Is the CCSD density matrix that of any state? FPN⁻ with P–F at 3 Å, (8e, 7o)

The model geometry is Cs, with these bond lengths in Å: P–N 1.51; P–F 1.76. Angle: F–P–N 115°. From there P–F is set to 3 Å, the pieces moving rigidly. H is the Coulomb Hamiltonian of 8 electrons in the 7 natural orbitals of a ¹A′ CASSCF/cc-pVDZ solution, with 12 inner orbitals (10 a′, 2 a″) kept full. This finite model is defined by its integrals in double precision, and its lower bounds say nothing about the continuum.

Orbitals (Cs labels; main atomic weights):
1 (a′): σ*(P–N); P 3s 40%, N 2s 29%
2 (a′): σ(P–N); N 2p 59%, P 3p 34%
3 (a′): in-plane π(P–N); N 2p 58%, P 3p 38%
4 (a″): π(P–N); N 2p 54%, P 3p 45%
5 (a″): π*(P–N); P 3p 53%, N 2p 46%
6 (a′): in-plane π*(P–N); P 3p 54%, N 2p 41%
7 (a′): σ*(P–N); P 3p 45%, N 2p 22%

The determinant Φ with occupations |2222000⟩ lies at −494.5427 hartree. E is H's lowest singlet eigenvalue, in millihartree (mEh) from there, and −E will be called the correlation energy. Which positivity conditions do the CCSD moments break, and does that take the CCSD energy below E?

Energy bounds are rounded outwards (lower ones down, upper ones up), and the Hartree–Fock, MP2, CCSD and CCSD(T) energies towards E. The bounds' gaps, and the percentages that follow, come from the printed numbers.

⟨H⟩ is linear in the one- and two-electron density matrices (the moments), so its minimum under conditions that every state obeys is a lower bound, here certified in interval arithmetic. The minimizing moments are called the optimum. With annihilators a, occupations n = a†a and their total N, ⟨B†B⟩ ≥ 0 for any linear combination B of monomials aa (D), a†a† (Q) or a†a (G). For aaa (T1) or a†aa (T2), the three-electron terms cancel in ⟨B†B + BB†⟩ ≥ 0. The moments are spin-invariant, and obey the sum rules ⟨X(N − 8)⟩ = ⟨XS_z⟩ = 0 for X = 1 or a†a.

Full CI (260 ¹A′ functions) gives a state Ψ with the leading weights |2222000⟩ 0.906, |2211110⟩ 0.022, |2220200⟩ 0.021, |2202020⟩ 0.019, |2121101⟩ 0.0084, |2112011⟩ 0.0083. Ψ proves E ≤ −135.295 and is numerically exact, so a lower bound's gap to that is its own slack. MP2, CCSD (iterated from the CISD amplitudes) and CCSD(T) are floating-point values for the same H, on the restricted Hartree–Fock solution that Φ relaxes to. Its HOMO–LUMO gap is 0.61 hartree. In mEh from Φ, it lies at −0.452, MP2 at −137.686, CCSD at −132.831 and CCSD(T) at −133.019.

The CCSD moments are symmetrized matrix elements between its left (Λ) and right states. They obey the sum rules and give its energy, but since the two states differ, squares need not be positive. Like the optima, they are uncertified. In this selection, n with no arrow counts both spins, and S is an orbital's spin.
rounded mean of | Ψ | CCSD | DQG+T1+T2 | DQG
n₁ | 1.991 | 1.991 | 1.991 | 1.987
n₂ | 1.971 | 1.973 | 1.971 | 1.967
n₃ | 1.922 | 1.927 | 1.920 | 1.913
n₄ | 1.918 | 1.923 | 1.916 | 1.908
n₅ | 0.087 | 0.081 | 0.089 | 0.099
n₆ | 0.081 | 0.076 | 0.084 | 0.093
n₇ | 0.030 | 0.028 | 0.030 | 0.033
a†₅↑a†₅↓a₄↓a₄↑ | −0.149 | −0.146 | −0.150 | −0.162
a†₆↑a†₆↓a₃↓a₃↑ | −0.142 | −0.139 | −0.144 | −0.152
a†₇↑a†₇↓a₂↓a₂↑ | −0.066 | −0.065 | −0.066 | −0.080
S₄·S₅ | −0.019 | −0.018 | −0.018 | −0.017
S₂·S₇ | −0.012 | −0.011 | −0.011 | −0.012

An eigenvalue is the least value of a condition's mean square over B with coefficients of norm 1. For the CCSD moments:
condition | eigenvalue | its operator B
D | −0.00042 | 0.74 a₆↓a₆↑ − 0.66 a₅↓a₅↑ + 0.10 a₃↓a₃↑ + …
Q | −0.00049 | 0.75 a†₄↑a†₄↓ − 0.64 a†₃↑a†₃↓ + 0.10 a†₅↑a†₅↓ + …
G | −0.00044 | 0.50 a†₃↑a₆↑ − 0.50 a†₃↓a₆↓ − 0.50 a†₄↑a₅↑ + 0.50 a†₄↓a₅↓ + …
T1 | −0.00030 | 0.71 a₅↓a₅↑a₁↑ − 0.66 a₆↓a₆↑a₁↑ + 0.11 a₇↓a₆↑a₃↑ + 0.10 a₄↓a₄↑a₁↑ + …
T2 | −0.00039 | 0.48 n₅↑a₄↑ + 0.31 a†₆↑a₅↑a₃↑ + 0.29 n₅↓a₄↑ + 0.25 a†₇↑a₅↑a₂↑ + 0.23 n₆↑a₄↑ + …

CCSD violates D, for example on orbitals 3 [in-plane π(P–N)], 4 [π(P–N)], 5 [π*(P–N)] and 6 [in-plane π*(P–N)]. Take B₁ = a₄↓a₃↑, B₂ = a₄↑a₃↓ and B₃ = a₆↓a₅↑.
rounded mean of | Ψ | CCSD
B₁†B₁ = n₃↑n₄↓ | 0.93200 | 0.93440
B₂†B₂ = n₃↓n₄↑ | 0.93200 | 0.93440
B₃†B₃ = n₅↑n₆↓ | 0.01204 | 0.00911
B₁†B₂ = a†₃↑a†₄↓a₄↑a₃↓ | −0.00658 | −0.00696
B₁†B₃ = a†₃↑a†₄↓a₆↓a₅↑ | −0.03793 | −0.03925
B₂†B₃ = a†₃↓a†₄↑a₆↓a₅↑ | 0.08922 | 0.08537
For B = B₁ − 2B₂ + 21B₃, the last column gives ⟨B†B⟩ = 0.93440 + 4×0.93440 + 441×0.00911 + 4×0.00696 − 42×0.03925 − 84×0.08537 = −0.10223, against 0.90842 in Ψ.

CCSD violates Q, for example on orbitals 3 [in-plane π(P–N)], 4 [π(P–N)], 5 [π*(P–N)] and 6 [in-plane π*(P–N)]. Take B₁ = a†₅↑a†₆↓, B₂ = a†₅↓a†₆↑ and B₃ = a†₃↑a†₄↓.
rounded mean of | Ψ | CCSD
B₁†B₁ = (1−n₅↑)(1−n₆↓) = 1 − n₅↑ − n₆↓ + n₅↑n₆↓ | 0.9280 | 0.9304
B₂†B₂ = (1−n₅↓)(1−n₆↑) = 1 − n₅↓ − n₆↑ + n₅↓n₆↑ | 0.9280 | 0.9304
B₃†B₃ = (1−n₃↑)(1−n₄↓) = 1 − n₃↑ − n₄↓ + n₃↑n₄↓ | 0.0119 | 0.0091
B₁†B₂ = a₆↓a₅↑a†₅↓a†₆↑ = a†₅↓a†₆↑a₆↓a₅↑ | −0.0066 | −0.0070
B₁†B₃ = a₆↓a₅↑a†₃↑a†₄↓ = a†₃↑a†₄↓a₆↓a₅↑ | −0.0379 | −0.0392
B₂†B₃ = a₆↑a₅↓a†₃↑a†₄↓ = a†₃↑a†₄↓a₆↑a₅↓ | 0.0892 | 0.0854
For B = B₁ − 2B₂ + 21B₃, the last column gives ⟨B†B⟩ = 0.9304 + 4×0.9304 + 441×0.0091 + 4×0.0070 − 42×0.0392 − 84×0.0854 = −0.1269, against 0.8297 in Ψ.

CCSD violates G, for example on orbitals 3 [in-plane π(P–N)], 4 [π(P–N)], 5 [π*(P–N)] and 6 [in-plane π*(P–N)]. Take B₁ = a†₆↑a₄↓, B₂ = a†₅↑a₃↓ and B₃ = a†₄↑a₆↓.
rounded mean of | Ψ | CCSD
B₁†B₁ = n₄↓(1−n₆↑) = n₄↓ − n₄↓n₆↑ | 0.92918 | 0.93137
B₂†B₂ = n₃↓(1−n₅↑) = n₃↓ − n₃↓n₅↑ | 0.92863 | 0.93087
B₃†B₃ = (1−n₄↑)n₆↓ = n₆↓ − n₄↑n₆↓ | 0.01080 | 0.00779
B₁†B₂ = a†₄↓a₆↑a†₅↑a₃↓ = −a†₄↓a†₅↑a₆↑a₃↓ | 0.00311 | 0.00318
B₁†B₃ = a†₄↓a₆↑a†₄↑a₆↓ = −a†₄↑a†₄↓a₆↓a₆↑ | 0.01695 | 0.01681
B₂†B₃ = a†₃↓a₅↑a†₄↑a₆↓ = a†₃↓a†₄↑a₆↓a₅↑ | 0.08922 | 0.08537
For B = B₁ + 4B₂ − 40B₃, the last column gives ⟨B†B⟩ = 0.93137 + 16×0.93087 + 1600×0.00779 + 8×0.00318 − 80×0.01681 − 320×0.08537 = −0.34847, against 3.18574 in Ψ.

CCSD violates T1, for example on orbitals 1 [σ*(P–N)], 3 [in-plane π(P–N)], 4 [π(P–N)], 5 [π*(P–N)] and 6 [in-plane π*(P–N)]. Take B₁ = a₄↑a₃↓a₁↑, B₂ = a₄↓a₃↑a₁↑, B₃ = a₆↑a₅↓a₁↑ and B₄ = a₆↓a₅↑a₁↑ (braces are anticommutators).
rounded mean of | Ψ | CCSD
{B₁†, B₁} = n₁↑n₃↓n₄↑ + (1−n₁↑)(1−n₃↓)(1−n₄↑) = 1 − n₁↑ − n₃↓ − n₄↑ + n₁↑n₃↓ + n₁↑n₄↑ + n₃↓n₄↑ | 0.92759 | 0.92991
{B₂†, B₂} = n₁↑n₃↑n₄↓ + (1−n₁↑)(1−n₃↑)(1−n₄↓) | 0.92756 | 0.92988
{B₃†, B₃} = n₁↑n₅↓n₆↑ + (1−n₁↑)(1−n₅↓)(1−n₆↑) | 0.01216 | 0.00939
{B₄†, B₄} = n₁↑n₅↑n₆↓ + (1−n₁↑)(1−n₅↑)(1−n₆↓) | 0.01215 | 0.00938
{B₁†, B₂} = [n₁↑ + (1−n₁↑)]a†₃↓a†₄↑a₄↓a₃↑ = a†₃↓a†₄↑a₄↓a₃↑ | −0.00658 | −0.00696
{B₁†, B₃} = [n₁↑ + (1−n₁↑)]a†₃↓a†₄↑a₆↑a₅↓ = a†₃↓a†₄↑a₆↑a₅↓ | −0.03793 | −0.03925
{B₁†, B₄} = [n₁↑ + (1−n₁↑)]a†₃↓a†₄↑a₆↓a₅↑ = a†₃↓a†₄↑a₆↓a₅↑ | 0.08922 | 0.08537
{B₂†, B₃} = [n₁↑ + (1−n₁↑)]a†₃↑a†₄↓a₆↑a₅↓ = a†₃↑a†₄↓a₆↑a₅↓ | 0.08922 | 0.08537
{B₂†, B₄} = [n₁↑ + (1−n₁↑)]a†₃↑a†₄↓a₆↓a₅↑ = a†₃↑a†₄↓a₆↓a₅↑ | −0.03793 | −0.03925
{B₃†, B₄} = [n₁↑ + (1−n₁↑)]a†₅↓a†₆↑a₆↓a₅↑ = a†₅↓a†₆↑a₆↓a₅↑ | −0.00658 | −0.00696
For B = B₁ − B₂ + 8B₃ − 8B₄, the last column gives ⟨B†B + BB†⟩ = 0.92991 + 0.92988 + 64×0.00939 + 64×0.00938 + 2×0.00696 − 16×0.03925 − 16×0.08537 − 16×0.08537 − 16×0.03925 + 128×0.00696 = −0.02197, against 0.19759 in Ψ.

The lower bounds L are:
conditions | L | gap over −E | seconds
DQ | −793.927 | 487% | 0.08
DQG | −142.958 | 5.7% | 0.1
DQG+T1 | −140.489 | 3.8% | 0.3
DQG+T1+T2 | −136.385 | 0.81% | 1.9
Each comes with an identity ⟨H⟩ − L = a sum of squares, which holds for any moments that obey the sum rules. Split by condition, the certificates found give, in mEh:
certificate | moments | D | Q | G | T1 | T2 | rounding | ⟨H⟩ − L
DQ | Ψ | 101.182 | 557.449 | – | – | – | 0.001 | 658.632
DQ | CCSD | 101.483 | 559.613 | – | – | – | 0.000 | 661.096
DQG | Ψ | 0.241 | 1.152 | 6.269 | – | – | 0.001 | 7.663
DQG | CCSD | 0.157 | 0.990 | 8.980 | – | – | 0.000 | 10.127
DQG+T1 | Ψ | 0.065 | 0.349 | 2.864 | 1.915 | – | 0.001 | 5.194
DQG+T1 | CCSD | 0.008 | 0.145 | 6.464 | 1.041 | – | 0.000 | 7.658
DQG+T1+T2 | Ψ | 0.000 | 0.004 | 0.342 | 0.000 | 0.744 | 0.000 | 1.090
DQG+T1+T2 | CCSD | 0.000 | 0.001 | 1.696 | 0.000 | 1.857 | 0.000 | 3.554

CCSD is at least 2.464 mEh above E (about 1.8% of −E), although no state has its moments. CCSD(T) is at least 2.276 mEh above E (about 1.7% of −E). Only DQG+T1+T2 shows that MP2 is below E, and puts it at least 1.301 mEh below (about 0.96% of −E).